Stability against breakup of charges (−3, +4, +3, −3) of masses (10, 1.5, 1.5, 1)

Four point charges move in continuous three-dimensional space, with H = Σ pᵢ²/2mᵢ + Σᵢ<ⱼ qᵢqⱼ/rᵢⱼ and ħ = 1. Particles 1 to 4 have charges −3, +4, +3, −3 and masses 10, 1.5, 1.5, 1. E is the bottom of the spectrum, at zero total momentum. Labels such as 12 name groups of particles. Is there a bound state, and by how much?

All bounds are rounded outwards (lower ones down, upper ones up). Percentages come from the printed numbers and, except the first trial function's, are rounded down.

By the HVZ theorem the continuum starts at the lowest breakup into two fragments. A trial energy proves binding only against lower bounds on those. A fragment with no attraction counts as 0, and a pair with attraction −g/r and ν = 1/mᵢ + 1/mⱼ has −g²/(2ν). Triples are bounded below by a verified local energy (Barta) or by their pairs. Upper bounds come from Gaussians or from their own breakups. Rounded outwards:
12: g = 12, ν = 23/30, energy [−93.914, −93.913]
13: g = 9, ν = 23/30, energy [−52.827, −52.826]
24: g = 12, ν = 5/3, energy −43.2
34: g = 9, ν = 5/3, energy −24.3
123: [−94.095, −93.913], not shown to be below its pair 12
124: [−98.744, −98.453], at least 4.8% below its pair 12
134: [−52.916, −52.826], not shown to be below its pair 13
234: [−43.256, −43.200], not shown to be below its pair 24

The breakups are:
fragments | their charges | energy
12 + 34 | +1, 0 | [−118.214, −118.213]
124 + 3 | −2, +3 | [−98.744, −98.453]
13 + 24 | 0, +1 | [−96.027, −96.026]
123 + 4 | +4, −3 | [−94.095, −93.913]
134 + 2 | −3, +4 | [−52.916, −52.826]
234 + 1 | +4, −3 | [−43.256, −43.200]
14 + 23 | −6, +7 | 0
The lowest is 12 + 34.

A first trial function is exp(−Σ aᵢⱼrᵢⱼ²), with a₁₂ = 69, a₁₃ = 0.26, a₂₄ = 0.099, a₃₄ = 8.2 and the rest zero. Its kinetic energy is (3/2)Σaν ≈ (3/2)(69 × 23/30 + 0.26 × 23/30 + 0.099 × 5/3 + 8.2 × 5/3) ≈ 100.4. Each ⟨1/r⟩ is √(8/(πΩ)), where Ω is the pair's resistance in a network of conductances aᵢⱼ: Ω₁₂ = 0.01448, Ω₁₃ = 2.796, Ω₁₄ = 2.850, Ω₂₃ = 2.802, Ω₂₄ = 2.856, Ω₃₄ = 0.1209. The potential energy is −12 × 13.26 − 9 × 0.9543 + 9 × 0.9453 + 12 × 0.9533 − 12 × 0.9443 − 9 × 4.589 ≈ −200.4. The total, about −100.0, is 15% short of −118.214.

Sums of such Gaussians, with every aᵢⱼ locally optimized as a random search adds terms, under a growing cap on their widths, give in ball arithmetic the upper bounds U. Margins are relative, and rounded down.
Gaussians | U | margin below −118.214 | seconds
1 | −100.3 | −15.2% | 0.08
3 | −114.5 | −3.15% | 0.3
8 | −117.8 | −0.351% | 0.8
20 | −118.190 | −0.0204% | 1.8
60 | −118.209 | −0.00423% | 3.7
200 | −118.226 | 0.0101% | 12

U first passes −118.214 with 200 Gaussians. The system is bound, by at least 0.0120. A separate splitting of H into triples gives E ≥ −128.20, so the binding energy is at most 9.99.

In the last trial state (⟨1/r⟩ is rounded so as to raise the energy, and ⟨r⟩ is uncertified):
pairs | qᵢqⱼ | ⟨1/r⟩ | ⟨r⟩ | ⟨r⟩ of the pair alone
12 | −12 | 15.555 | 0.0968 | 0.0958
13 | −9 | 1.1381 | 2.18 | 0.128
14 | +9 | 1.1130 | 2.18 | –
23 | +12 | 1.0514 | 2.18 | –
24 | −12 | 1.1524 | 2.18 | 0.208
34 | −9 | 5.3711 | 0.279 | 0.278